One electron in BHe₄¹²⁺, with neighbouring nuclei 0.5 bohr apart

Nuclei of charges 5, 2, 2, 2 and 2 are fixed with the last four 0.5 bohr from the first, in tetrahedral directions. In atomic units and in the continuum, an electron has h = −∇²/2 − Σ Zₖ/rₖ. Bound its lowest level E.

Final and intermediate bounds are rounded outwards (lower ones down, upper ones up), with their coefficients and those of P rounded in the safe direction and distances between nuclei down. Gaps come from the printed bounds.

1. The united atom. With kinetic shares 5/13, 2/13, 2/13, 2/13, 2/13, h is an average of atoms of charge 13, so E ≥ −13²/2 = −84.5.

2. One function on each nucleus. With K = (κ² − ∇²)/2, each 1/rₖ is K/κ on e^(−κrₖ) and at most K/(2κ) on its K-orthogonal complement (Coulomb Sturmians). In K's inner product their normalized overlap is S = (1 + κd)e^(−κd) at distance d. So h's nth level is at least −κ²/2 if Σ Zₖ + λₙ ≤ 2κ, where λₙ is the nth largest eigenvalue of SₖₗZₗ.
At κ = 9.03, S is at most 0.0604 (d = 0.5) and 0.0053 (d = 0.5√(8/3)), and λ₁ is at most the largest row sum with the weights 1, 0.1, 0.1, 0.1, 0.1:
nucleus 1: 5 + 0.8·0.0604 ≤ 5.049
nuclei 2, 3, 4 and 5: 2 + (5·0.0604 + 0.6·0.0053)/0.1 ≤ 5.052
As 13 + 5.052 ≤ 2·9.03, E ≥ −9.03²/2 ≥ −40.78.

3. Sharing between pairs of nuclei. Take a charge 5/4 from each end of 1–2, 1–3, 1–4, 1–5 and a charge 1/4 from each end of 2–3, 2–4, 2–5, 3–4, 3–5, 4–5, and share the kinetic energy in proportion to charge. That makes h an average of diatomics h′ with charges 13/2 and 13/2. Rounding a length down only lowers the lowest level of h′ (Lieb and Simon). Let R be a diatomic's length, and r₁ and r₂ the distances to its ends. Put ξ = (r₁ + r₂)/R, η = (r₂ − r₁)/R, x = η² and ψ = (ξ + c)^σ·e^(−pξ)P(x), with σ = 13R/(2p) − 1. Then h′ψ/ψ + 2p²/R² = (GP/P − f)/(2r₁r₂), where y = 1/(ξ + c),
f = σ[2pc + σ + 1 − 2(p(c² − 1) + cσ)y + (σ − 1)(c² − 1)y²] and GP = (1 − x)(p²P − 2P′ − 4xP″) + 4xP′.
By Barta's inequality, P > 0 and GP ≥ P·max f prove that h′ is at least −2p²/R². P comes from the power series, and a polynomial is nonnegative on [0, 1] if its coefficients' running sums are.
R = 0.5, p = 2.17: σ = 6.5/4.34 − 1 ≈ 0.49770, and c = 0.9 gives f ≤ 2.690 − 0.035y + 0.048y² ≤ 2.69 for 0 < y ≤ 1/1.9. P = 1 + x + 0.27x² has GP − 2.69P = 0.0189 + 0.07x + 1.236203x² − 1.271403x³, with running sums 0.0189, 0.0889, 1.325103, 0.0537. So h′ ≥ −2·2.17²/0.5² ≥ −37.68.
R = 0.816, p = 3.18: σ = 10.608/6.36 − 1 ≈ 0.66792, and c = 0.9 gives f ≤ 4.938 + 0.005y + 0.043y² ≤ 4.953 for 0 < y ≤ 1/1.9. P = 1 + 2.57x + 1.54x² + 0.42x³ has GP − 4.953P = 0.0194 + 0.087258x + 0.156608x² + 4.233852x³ − 4.247208x⁴, with running sums 0.0194, 0.106658, 0.263266, 4.497118, 0.24991. So h′ ≥ −2·3.18²/0.816² ≥ −30.38.
Hence E ≥ −(10/13)·37.68 − (3/13)·30.38 = −23397/650 ≥ −36.00.

4. A ball around each nucleus. For any vector field F, −∇² ≥ div F − F². Take F outward, of size Z(1 − x²) with x = r/a, in disjoint balls of radius a, and zero outside. In a ball that leaves the potential −W, with W ≤ Z²(1 − x²)²/2 + 2Zx/a + Σ Zₖ/(dₖ − ax), summed over the other nuclei at distances dₖ. That sum is convex, so it lies below its chord. The resulting quartic is convex for x ≥ 0.6, and below that x² − x⁴/2 ≥ 0.82x². Outside the balls the attraction is harmonic, so it peaks on a surface, where it's below W. Hence E ≥ −max W.
Nucleus 1, a = 0.275: the chord runs from 8/0.5 = 16 to 8/0.225 ≤ 35.56, so
W ≤ 28.5 + 55.93x − 25x² + 25x⁴/2 ≤ max(28.5 + 0.6·55.93 − 0.36·20.5, 71.93) = 71.93.
Nuclei 2, 3, 4 and 5, a = 0.225: the chord runs from 5/0.5 + 6/0.8164 ≤ 17.35 to 5/0.275 + 6/0.5914 ≤ 28.33, so
W ≤ 19.35 + 28.76x − 4x² + 2x⁴ ≤ max(19.35 + 0.6·28.76 − 0.36·3.28, 46.11) = 46.11.
So E ≥ −71.93.

5. A trial state. Put e^(−s) at nucleus 1, with s = 5.3r. Its kinetic energy is (1/2)·5.3², and its potential is 5.3·v(s), with v = 1/s − (1/s + 1)e^(−2s).
Charge 5 at the centre: v = 1.
Charge 8 at distance 0.5: s = 2.65 and v ≥ 0.37048.
So E ≤ (1/2)·5.3² − 5.3·(5 + 8·0.37048) ≤ −28.16.

Result: −36.00 ≤ E ≤ −28.16. Relative to the trial state's total binding, 28.16, the gaps are 200% (united atom), 44.8% (Sturmians), 27.8% (pairs of nuclei) and 155% (balls). The nuclei repel by 40/0.5 + 24/(0.5√(8/3)) ≥ 109.39, so the total is at least 73.39, above the −25/2 of separated nuclei.

Second case. Nuclei of charges 5, 2, 2, 2 and 2 are fixed with the last four 1.2 bohr from the first, in tetrahedral directions.

1. The united atom. As in the last case.

2. A ball around each nucleus.
Nucleus 1, a = 0.66: the chord runs from 8/1.2 ≤ 6.667 to 8/0.54 ≤ 14.82, so
W ≤ 19.167 + 23.31x − 25x² + 25x⁴/2 ≤ max(19.167 + 23.31²/(4·20.5), 29.977) ≤ 29.98.
Nuclei 2, 3, 4 and 5, a = 0.54: the chord runs from 5/1.2 + 6/1.959 ≤ 7.230 to 5/0.66 + 6/1.419 ≤ 11.81, so
W ≤ 9.23 + 11.99x − 4x² + 2x⁴ ≤ max(9.23 + 0.6·11.99 − 0.36·3.28, 19.22) = 19.22.
So E ≥ −29.98.

3. A trial state. Put e^(−s) at nucleus 1, with s = 5r. Its kinetic energy is (1/2)·5², and its potential is 5·v(s), with v = 1/s − (1/s + 1)e^(−2s).
Charge 5 at the centre: v = 1.
Charge 8 at distance 1.2: s = 6 and v ≥ 0.16665.
So E ≤ (1/2)·5² − 5·(5 + 8·0.16665) ≤ −19.16.

Result: −29.98 ≤ E ≤ −19.16. Relative to the trial state's total binding, 19.16, the gaps are 341% (united atom) and 56.5% (balls). The nuclei repel by 40/1.2 + 24/(1.2√(8/3)) ≥ 45.58, so the total is at least 15.6, above the −25/2 of separated nuclei.

Third case. Nuclei of charges 5, 2, 2, 2 and 2 are fixed with the last four 3 bohr from the first, in tetrahedral directions.

1. The united atom. As in the last case.

2. A ball around each nucleus.
Nucleus 1, a = 1.5: the chord runs from 8/3 ≤ 2.667 to 8/1.5 ≤ 5.334, so
W ≤ 15.167 + 9.334x − 25x² + 25x⁴/2 ≤ max(15.167 + 9.334²/(4·20.5), 12.001) ≤ 16.23.
Nuclei 2, 3, 4 and 5, a = 1.5: the chord runs from 5/3 + 6/4.898 ≤ 2.892 to 5/1.5 + 6/3.398 ≤ 5.100, so
W ≤ 4.892 + 4.875x − 4x² + 2x⁴ ≤ max(4.892 + 0.6·4.875 − 0.36·3.28, 7.767) ≤ 7.77.
So E ≥ −16.23.

3. A trial state. Put e^(−s) at nucleus 1, with s = 5r. Its kinetic energy is (1/2)·5², and its potential is 5·v(s), with v = 1/s − (1/s + 1)e^(−2s).
Charge 5 at the centre: v = 1.
Charge 8 at distance 3: s = 15 and v ≥ 0.066666.
So E ≤ (1/2)·5² − 5·(5 + 8·0.066666) ≤ −15.16.

Result: −16.23 ≤ E ≤ −15.16. Relative to the trial state's total binding, 15.16, the gaps are 457% (united atom) and 7.1% (balls). The nuclei repel by 40/3 + 24/(3√(8/3)) ≥ 18.23, so the total is at least 2, above the −25/2 of separated nuclei.